The 3dπ level of NaF¹⁹⁺ at R = 0.3 bohr

An electron in ℝ³ has H = −½Δ − 11/r_A − 9/r_B in atomic units, with A and B fixed 0.3 apart. In ξ = (r_A+r_B)/0.3 and η = (r_B−r_A)/0.3, 3dπ has axial angular momentum m = 1, no node in ξ and one node in η. We enclose the 3dπ eigenvalue E.

Bounds are rounded outwards (lower ones down, upper ones up). Gaps and percentages come from the printed numbers, unless stated otherwise.

At R = 0 the level is the 3d state of charge 20, at −200/9. 2pπ and 3dπ never cross, so at large R they end at −121/8 (n = 2 on A) and −81/8 (n = 2 on B), 3dπ with parabolic numbers n₁ = 0, n₂ = 0. The united-atom series −200/9 − (880/63)R² estimates −23.48, without proof.

With E = −(200/9)p², 2r_Ar_B(H−E) splits into
X = −∂(ξ²−1)∂ + 1/(ξ²−1) + p²(ξ²−1) − 6ξ on ξ > 1 and Y = −∂(1−η²)∂ + 1/(1−η²) + p²(1−η²) − 0.6η on |η| < 1.
Let α be X's lowest eigenvalue, and β Y's second. Both grow with p, and they cancel at the p of 3dπ. So any p and λ with α ≥ λ ≥ −β prove E ≥ −(200/9)p², and the reverse inequalities prove the reverse.

For a lower bound take p = 1.02 and λ = −6.58, and put ν = 6/2p = 50/17 and x = 2.04(ξ−1). Expand in Laguerre functions, f = √x e^(−x/2) Σ cₖLₖ⁽¹⁾(x), whose squared norms go as the binomials C(k+1,1). X is the diagonal 4.08(k+1) − ν(ν−1) − 6, plus D†D with D = x d/dx + x/2 − 33/17, minus 1.02/(x+4.08). D†D is a sum of squares that link neighbouring k. The last term is −1/4 plus more squares, since f²x/(x+4.08) is the minimum of (f−d)² + xd²/4.08 over a second series d with coefficients dₖ. Dropping the squares that reach k ≥ 2 can only lower X + 6.58. It leaves a diagonal tail ≥ 6.86 and this form, exact in the proof and rounded here:
−1.299c₀² + 5.561c₁² + (1.441c₀ + 2c₁)² + 0.25(c₀ − d₀)² + 0.5(c₁ − d₁)² + 0.1225(d₀ − d₁)².
Gaussian elimination, here and below on the exact form, gives the pivots 0.373 (d₀), 0.860 (c₀), 0.574 (d₁), 0.312 (c₁). Each negative one counts an eigenvalue under λ, and with no negative pivot, α ≥ −6.58.

On series Σ (2l+1)uₗPₗ⁽¹⁾(η) of associated Legendre functions, Y − 6.58 has the form Σ C(l+1,2)[(2l+1)(l²+l−7.18)uₗ² + 0.6(l+2)(uₗ−uₗ₊₁)² + 1.0404(l+2)(l+3)(uₗ−uₗ₊₂)²/(2l+3)]. Dropping the squares that reach l ≥ 6 leaves a tail ≥ 34.82 and this symmetric 5×5 band matrix:
l | diagonal | to l+1 | to l+2 | pivot
1 | −11.24 | −1.8 | −2.497 | −11.2
2 | 0.2177 | −7.2 | −8.918 | 0.506
3 | 250.9 | −18 | −20.81 | 160
4 | 1217 | −36 | – | 941
5 | 3822 | – | – | 3816
With one negative pivot, β ≥ 6.58 and E ≥ −(200/9)(1.02)² ≥ −23.12.

For an upper bound keep every square, but set the coefficients with k ≥ 2 or l ≥ 6 to zero, which can only raise α and β. At p = 1.01, λ = −6.6 and ν = 300/101, X + 6.6 gives
−1.462c₀² + 5.155c₁² + (1.470c₀ + 2c₁)² + 2(0.4703c₁)² + 0.25(c₀ − d₀)² + 0.5(c₁ − d₁)² + 0.1238(d₀ − d₁)² + 0.3713d₁²,
which is about −0.51 at (d₀, c₀, d₁, c₁) = (2, 3, 0, −1), so α < −6.6. Y − 6.6 gives Σ C(l+1,2)[(2l+1)(l²+l−7.2)uₗ² + 0.6(l+2)(uₗ−uₗ₊₁)² + 1.0201(l+2)(l+3)(uₗ−uₗ₊₂)²/(2l+3)]:
l | diagonal | to l+1 | to l+2 | pivot
1 | −11.35 | −1.8 | −2.448 | −11.4
2 | −0.2563 | −7.2 | −8.744 | 0.0291
3 | 249.7 | −18 | −20.40 | −1343
4 | 1254 | −36 | – | 1798
5 | 3947 | – | – | 3948
With 2 negative pivots, β < 6.6 and E < −22.66.

Keeping N Laguerre and L Legendre terms, and tuning p, gives these bounds on E. The spreads are the distances between the two bounds on α, and on β, at the true p.
N | L | α spread | β spread | lower | upper | gap/(−E) | time
0 | 0 | – | – | −31.2 | none | – | 6 ms
2 | 3 | 0.03 | 0.6 | −25.0 | −22.8 | 9.6% | 7 ms
2 | 5 | 0.03 | 0.0002 | −23.005 | −22.910 | 0.41% | 6 ms
3 | 5 | 0.0003 | 0.0002 | −22.9510 | −22.9495 | 0.0065% | 7 ms
4 | 7 | 2×10⁻⁵ | 7×10⁻⁹ | −22.950009 | −22.949960 | 0.00021% | 6 ms
5 | 7 | 1×10⁻⁶ | 7×10⁻⁹ | −22.9499849 | −22.9499805 | 1.9×10⁻⁵% | 6 ms
6 | 7 | 2×10⁻⁷ | 7×10⁻⁹ | −22.94998282 | −22.94998225 | 2.5×10⁻⁶% | 8 ms
The first row, with no squares, solves 4p + 3/p − 9/p² = 0.85. With long cuts but one whole group of squares omitted, the bound is −26.3 without D†D (15% too low), −25.0 without p²(1−η²) (8.9% too low), −24.9 without 0.6(1−η) (8.5% too low) and −23.26 without the differences of the dₖ (1.4% too low). The estimate −23.48 was 2.3% too low.

Uncertified, the eigenfunctions of X and Y for 3dπ have ⟨ξ⟩ = 2.644, ⟨ξ²⟩ = 8.002, ⟨η⟩ = −0.021 and ⟨η²⟩ = 0.434. So ⟨1/r_A⟩ = (20/3)(2.644 − 0.021)/(8.002 − 0.434) = 2.31, ⟨1/r_B⟩ = (20/3)(2.644 + 0.021)/(8.002 − 0.434) = 2.35. Their unrounded values give ⟨−½Δ⟩ = 23.6 and, by the virial theorem, dE/dR = −2.1.

Changing the number of ξ nodes from 0, cuts that reach a gap of 0.01% before rounding give:
level | ξ, η nodes | p | N | L | E
3dπ | 0, 1 | 1.0 | 3 | 5 | [−22.951, −22.949]
4dπ | 1, 1 | 0.76 | 5 | 4 | [−12.743, −12.741]
5dπ | 2, 1 | 0.60 | 8 | 4 | [−8.1098, −8.1094]
6dπ | 3, 1 | 0.50 | 14 | 4 | [−5.6148, −5.6146]
7dπ | 4, 1 | 0.43 | 24 | 4 | [−4.1174, −4.1172]
Written as −400/(2(n−δ)²), their midpoints have the quantum defects δ ≈ 0.048, 0.038, 0.034, 0.032 and 0.030.